A renormalized lower bound for the spin-1 XXZ chain with rhombic anisotropy and off-diagonal exchange

Each site n ∈ ℤ has a spin Sₙ of length 1 (ħ = 1), and

H = Σₙ [SˣₙSˣₙ₊₁ + SʸₙSʸₙ₊₁ + 3 SᶻₙSᶻₙ₊₁ − 0.5 [(Sˣₙ)² − (Sʸₙ)²] + 0.25 (SᶻₙSˣₙ₊₁ + SˣₙSᶻₙ₊₁)].

Bound the ground-state energy per site, e, by consistent marginals that a matrix-product tensor compresses.

Bounds are rounded outwards (lower ones down, upper ones up). Gaps come from the printed numbers.

Turning every second spin by π about y makes the summand −SˣₙSˣₙ₊₁ + SʸₙSʸₙ₊₁ − 3 SᶻₙSᶻₙ₊₁ − 0.5 (Sˣₙ)² + 0.5 (Sʸₙ)² − 0.25 (SᶻₙSˣₙ₊₁ + SˣₙSᶻₙ₊₁), and all below is in that frame. Take the matrix-product state with A(+) = [[30, −1], [−1, 0]], A(0) = [[3, 10], [10, 0]] and A(−) = [[1, 1], [1, 5]]. On the entries 11, 12, 22 of a symmetric M, its transfer map M → ΣAMAᵀ is [[910, 2, 102], [1, 107, 5], [102, 10, 25]], with leading eigenvalue 921.61. Contracting with the fixed point [[0.898, 0.002], [0.002, 0.102]] (shown rounded) on both sides gives ⟨SˣₙSˣₙ₊₁⟩ = 0.13622, ⟨SʸₙSʸₙ₊₁⟩ = −0.10581, ⟨SᶻₙSᶻₙ₊₁⟩ = 0.94145, ⟨(Sˣₙ)²⟩ = 0.54914, ⟨(Sʸₙ)²⟩ = 0.48512, ⟨SᶻₙSˣₙ₊₁⟩ = 0.12190 and ⟨SˣₙSᶻₙ₊₁⟩ = 0.12190, so e ≤ −3.1593. Bond dimension χ = 32 gives e ≤ −3.16307. The best product state found has −3.05525, which puts the correlation energy at about 0.10782. Gaps to −3.16307, in brackets below, are fractions of that.

Minimizing the energy over density matrices of a window whose left and right marginals agree gives e ≥ −3.608 on 2 sites (413%), −3.204 on 3 (38%), −3.176 on 4 (12%) and −3.1657 on 5 (2.4%), the last in 9 s.

Beyond four sites, keep only ω = (1⊗W⊗1)ρ(1⊗W⊗1)ᵀ, of side 9χ², where W sends the inner spins to the product of their matrices: ++ → [[901, −30], [−30, 1]], +0 → [[80, 300], [−3, −10]], +− → [[29, 25], [−1, −1]], 0+ → [[80, −3], [300, −10]], 00 → [[109, 30], [30, 100]], 0− → [[13, 53], [10, 10]], −+ → [[29, −1], [25, −1]], −0 → [[13, 10], [53, 10]], −− → [[2, 6], [6, 26]], and so on. If R and L multiply in one more spin's matrix on the right and on the left, the next length's ω′ ⪰ 0 has tr_right ω′ = (1⊗R)ω(1⊗R)ᵀ and tr_left ω′ = (L⊗1)ω(L⊗1)ᵀ. The true state meets all these conditions whatever the tensor, so each entry below is a lower bound on e. A column ends when it stalls, closes the gap or grows costly.

sites | side of ρ | the tensor above | a χ = 3 tensor with energy −3.16297
6 | 729 | −3.1647 (1.5%), 0.4 s | −3.16384 (0.71%), 2 s
8 | 6561 | −3.1644 (1.2%), 0.4 s | −3.16325 (0.17%), 4 s
12 | 3¹² | −3.1644 (1.2%), 0.7 s | −3.16322 (0.14%), 11 s
16 | 3¹⁶ | not run | −3.16322 (0.14%), 15 s

Compression leaves a gap of 0.00015 at best in this table, 18 times smaller than the 0.00263 of five full sites. A random χ = 2 tensor gives −3.1645 (1.3%) on 12 sites. Altogether −3.16322 ≤ e ≤ −3.16307. The lower bound comes from the table's entry for 16 sites and χ = 3, and the upper from the state with χ = 32, by separate certificates that are not printed.

uncertified mean, in the turned frame | optimum on 16 sites, χ = 3 | a trial state of large χ
SˣₙSˣₙ₊₁ | 0.1372 | 0.1367
SʸₙSʸₙ₊₁ | −0.1022 | −0.1017
SᶻₙSᶻₙ₊₁ | 0.9404 | 0.9406
(Sˣₙ)² | 0.5614 | 0.5614
(Sʸₙ)² | 0.4709 | 0.4708
SᶻₙSˣₙ₊₁ | 0.1150 | 0.1151
SˣₙSᶻₙ₊₁ | 0.1150 | 0.1151